Anticommuting sets for a cluster–Ising model on an infinite diamond chain

Each site has a spin ½ with Pauli matrices X, Y, Z, and a string is a product of these. H is the sum of h over all shifts of the site numbers by multiples of 3. Enclose the ground-state energy per cell, e₀, for
  (a) h = −Z₂Z₃X₄Z₅Z₆ − Z₁X₂Z₃Z₄ − Z₁Z₂X₃Z₄ − 2Z₁Z₂ − 2Z₁Z₃ − Z₂Z₃ − Z₂Z₄ − Z₃Z₄
  (b) h = −Z₂Z₃X₄Z₅Z₆ − Z₁X₂Z₃Z₄ − Z₁Z₂X₃Z₄ − X₁X₂ − X₁X₃ − X₂X₃ − X₂X₄ − X₃X₄

Bounds are rounded outwards (lower ones down, upper ones up). Percentages come from the rounded numbers as printed.

(a) Giving each term its own lowest eigenvalue, e₀ ≥ −10. After averaging the state over shifts, a string and its shifts have the same mean. These terms anticommute:
  Z₂Z₃X₄Z₅Z₆ with Z₂Z₄, Z₃Z₄, Z₄Z₅, Z₄Z₆
  Z₁X₂Z₃Z₄ with Z₁Z₂, Z₂Z₃, Z₂Z₄
  Z₁Z₂X₃Z₄ with Z₁Z₃, Z₂Z₃, Z₃Z₄
A sum Σ aP of mutually anticommuting strings squares to Σ a², so it is at least −√(Σ a²). Splitting the terms into such groups,
  −2Z₁Z₂ − Z₁X₂Z₃Z₄ ≥ −√(4 + 1) = −√5
  −2Z₁Z₃ − Z₁Z₂X₃Z₄ ≥ −√(4 + 1) = −√5
  −Z₃Z₄ − Z₂Z₃X₄Z₅Z₆ ≥ −√(1 + 1) = −√2
  −Z₂Z₃ − Z₂Z₄ ≥ −2 (term by term)
and e₀ ≥ −2 − √2 − 2√5 ≥ −7.8864.

Putting a = ⟨P⟩ gives Σ⟨P⟩² ≤ 1 on any such set. These inequalities can be added with weights, even where the sets overlap. The weighted sets
  6 × {Z₁Z₂X₃Z₄, Z₁Z₃}
  1 × {Z₁Z₂X₃Z₄, Z₂Z₃}
  5 × {Z₁X₂Z₃Z₄, Z₁Z₂}
  2 × {Z₁X₂Z₃Z₄, Z₂Z₃}
  3 × {Z₂Z₃X₄Z₅Z₆, Z₂Z₄}
  3 × {Z₂Z₃X₄Z₅Z₆, Z₃Z₄}
  1 × {Z₂Z₃X₄Z₅Z₆, Z₄Z₅}
add up to 7⟨Z₂Z₃X₄Z₅Z₆⟩² + 7⟨Z₁X₂Z₃Z₄⟩² + 7⟨Z₁Z₂X₃Z₄⟩² + 6⟨Z₁Z₂⟩² + 6⟨Z₁Z₃⟩² + 3⟨Z₂Z₃⟩² + 3⟨Z₂Z₄⟩² + 3⟨Z₃Z₄⟩² ≤ 21. By Cauchy–Schwarz, with each squared coupling divided by its coefficient in that sum,
  ⟨h⟩² ≤ 21·(1/7 + 1/7 + 1/7 + 4/6 + 4/6 + 1/3 + 1/3 + 1/3) = 58,
so e₀ ≥ −√58 ≥ −7.6158.

For an upper bound, start from the uniform mixture with Z₁Z₂ = Z₁Z₃ = Z₂Z₄ = 1, repeated every three sites. With c = cos θ and s = sin θ, U = exp(iθG/2) has U†PU = cP + i·sPG if P anticommutes with G. Apply U, with all its repeats, in turn for
  G = Y₂Z₃Z₄, c₁ = 24/25, s₁ = −7/25
  G = Z₂Y₃Z₄, c₂ = 24/25, s₂ = −7/25
  G = Z₃Y₄Z₅Z₆, c₃ = 40/41, s₃ = −9/41
Only products of the fixed strings have nonzero means in the starting state, so ⟨Z₂Z₃X₄Z₅Z₆⟩ = −c₁s₃ = 216/1025, ⟨Z₁X₂Z₃Z₄⟩ = −s₁c₃ = 56/205, ⟨Z₁Z₂X₃Z₄⟩ = −s₂ = 7/25, ⟨Z₁Z₂⟩ = ⟨Z₂Z₄⟩ = c₁c₃ = 192/205, ⟨Z₁Z₃⟩ = ⟨Z₃Z₄⟩ = c₂c₃ = 192/205, ⟨Z₂Z₃⟩ = c₁c₂ = 576/625. This gives ⟨h⟩ = −216/1025 − 56/205 − 7/25 − 2·(192/205) − 2·(192/205) − 576/625 − 192/205 − 192/205 ≤ −7.3050.

Hence −7.6158 ≤ e₀ ≤ −7.3050, a gap of 4.3% of the trial energy's depth below the spectrum's mean (at 0). A ring of 12 sites gives −7.334 (uncertified).

(b) Term by term, e₀ ≥ −8. These terms anticommute:
  Z₂Z₃X₄Z₅Z₆ with X₁X₂, X₁X₃, X₂X₄, X₃X₄, X₄X₅, X₄X₆, X₅X₇, X₆X₇
  Z₁X₂Z₃Z₄ with X₁X₂, X₂X₃, X₂X₄, X₄X₅, X₄X₆
  Z₁Z₂X₃Z₄ with X₁X₃, X₂X₃, X₃X₄, X₄X₅, X₄X₆
  X₂X₄ with Z₄X₅Z₆Z₇, Z₄Z₅X₆Z₇
  X₃X₄ with Z₄X₅Z₆Z₇, Z₄Z₅X₆Z₇
Grouping the terms,
  −X₂X₃ − Z₁X₂Z₃Z₄ ≥ −√(1 + 1) = −√2
  −X₂X₄ − Z₂Z₃X₄Z₅Z₆ ≥ −√(1 + 1) = −√2
  −X₃X₄ − Z₁Z₂X₃Z₄ ≥ −√(1 + 1) = −√2
  −X₁X₂ − X₁X₃ ≥ −2 (term by term)
and e₀ ≥ −2 − 3√2 ≥ −6.2427.

The weighted sets
  3 × {Z₁Z₂X₃Z₄, X₁X₃}
  2 × {Z₁Z₂X₃Z₄, X₃X₄}
  3 × {Z₁X₂Z₃Z₄, X₂X₃}
  2 × {Z₁X₂Z₃Z₄, X₂X₄}
  3 × {Z₂Z₃X₄Z₅Z₆, X₁X₂}
  1 × {Z₂Z₃X₄Z₅Z₆, X₂X₄}
  1 × {Z₂Z₃X₄Z₅Z₆, X₃X₄}
add up to 5⟨Z₂Z₃X₄Z₅Z₆⟩² + 5⟨Z₁X₂Z₃Z₄⟩² + 5⟨Z₁Z₂X₃Z₄⟩² + 3⟨X₁X₂⟩² + 3⟨X₁X₃⟩² + 3⟨X₂X₃⟩² + 3⟨X₂X₄⟩² + 3⟨X₃X₄⟩² ≤ 15. By Cauchy–Schwarz,
  ⟨h⟩² ≤ 15·(1/5 + 1/5 + 1/5 + 1/3 + 1/3 + 1/3 + 1/3 + 1/3) = 34,
so e₀ ≥ −√34 ≥ −5.8310.

For an upper bound, start from the uniform mixture with X₁X₂ = X₂X₃ = X₃X₄ = 1, repeated every three sites. Apply U, with all its repeats, in turn for
  G = Z₁Y₃Z₄, c₁ = 40/41, s₁ = 9/41
  G = Z₁Y₂Z₄, c₂ = 40/41, s₂ = 9/41
Then ⟨Z₂Z₃X₄Z₅Z₆⟩ = 0, ⟨Z₁X₂Z₃Z₄⟩ = s₁c₂ = 360/1681, ⟨Z₁Z₂X₃Z₄⟩ = c₁s₂ = 360/1681, ⟨X₁X₂⟩ = ⟨X₂X₄⟩ = c₁²c₂ = 64000/68921, ⟨X₁X₃⟩ = ⟨X₃X₄⟩ = c₁c₂² = 64000/68921, ⟨X₂X₃⟩ = c₁c₂ = 1600/1681. This gives ⟨h⟩ = −360/1681 − 360/1681 − 64000/68921 − 64000/68921 − 1600/1681 − 64000/68921 − 64000/68921 ≤ −5.0945.

Hence −5.8310 ≤ e₀ ≤ −5.0945, a gap of 14% of the trial energy's depth below the spectrum's mean (at 0). A ring of 12 sites gives −5.220.